Temple and Schur bounds for V₅ as a centred tetrahedron

All 5 sites are V⁴⁺ (s = 1/2). H = Σ J Sᵢ·Sⱼ over 10 bonds (model values, cm⁻¹):
J = 130 on 3–4
J = 100 on 1–3, 1–4, 1–5, 2–3, 2–4
J = 80 on 1–2
J = 60 on 2–5, 3–5, 4–5
Bound E(S), the lowest energy of total spin S, and find the ground state's spin.

Bounds are rounded outwards (lower ones down, upper ones up), and the terms of Schur's sum are rounded up. Errors and differences come from the printed numbers.

With S(…) summing spins, H is H₀ = 130 S₃·S₄ + 100 S₂·S(3,4) + 60 S(2,3,4)·S₅ + 100 S₁·S(2,3,4,5) plus V = −20 S₁·S₂. If S(3,4), S(2,3,4) and S(2,3,4,5) have spins a, b and c, H₀ has Kambe's levels ε = 15 a(a+1) + 20 b(b+1) − 20 c(c+1) + 50 S(S+1) − 195. Also −20 S₁·S₂ ≥ −20×(1/2)×(1/2) = −5.

By Weyl, a sector's nth level is at least its nth ε − 5; ρ is this bound for n = 2. Its first Kambe state has ⟨H⟩ = η ≥ E, where each bond of V adds J × projection factors × the dot product of the groups it joins. V's squared elements w to other states follow from 6j symbols, and only nonzero ones are listed. Temple gives E ≥ η − Σw/(ρ − η) if η < ρ. The Schur complement gives E ≥ L if L < ρ and Σ w/(ε − 5 − L) ≤ η − L.

S = 1/2, 5 multiplets: (a, b, c) = (0, 1/2, 1) at ε = −182.5, (1, 1/2, 1) at −152.5, (0, 1/2, 0) at −142.5, (1, 1/2, 0) at −112.5, …
  η = −182.5 − 20×(1/2)×(−1) = −172.5, and ρ = −157.5.
  To (0, 1/2, 0) at −142.5: w = 20²×3/16 = 75
  Temple: E ≥ −172.5 − 75/15 ≥ −177.50.
  Schur: L = −175.21 works, as 75/27.71 ≤ 2.707 ≤ 2.71.

S = 3/2, 4 multiplets: (a, b, c) = (0, 1/2, 1) at ε = −32.5, (1, 3/2, 2) at −22.5, (1, 1/2, 1) at −2.5, (1, 3/2, 1) at 57.5.
  η = −32.5 − 20×(1/2)×(1/2) = −37.5, and ρ = −27.5.
  Every w vanishes, so E = η.

Diagonalization certifies −174.82051 ≤ E(1/2) ≤ −174.82050. Errors from that upper end, relative to η − E ≈ −172.5 + 174.8205 = 2.3205, with Schur and Ritz keeping the lowest Kambe states exactly:
  Weyl: ≥ −187.5 (546%)
  Temple: ≥ −177.50 (115%)
  1 to 2 states: ≥ −175.21 (17%), ≤ −172.5 (100%)
  3 states: ≥ −174.82051 (<0.01%), ≤ −174.82050 (<0.01%)
Second-order perturbation theory, −172.5 − 75/40 ≈ −174.38, is too high by 19% of η − E.

For other spins Weyl gives E(5/2) ≥ 222.5 from (1, 3/2, 2). So S = 1/2 is lowest, by between −37.5 + 174.8205 = 137.3205 and −37.5 + 174.82051 = 137.32051 cm⁻¹.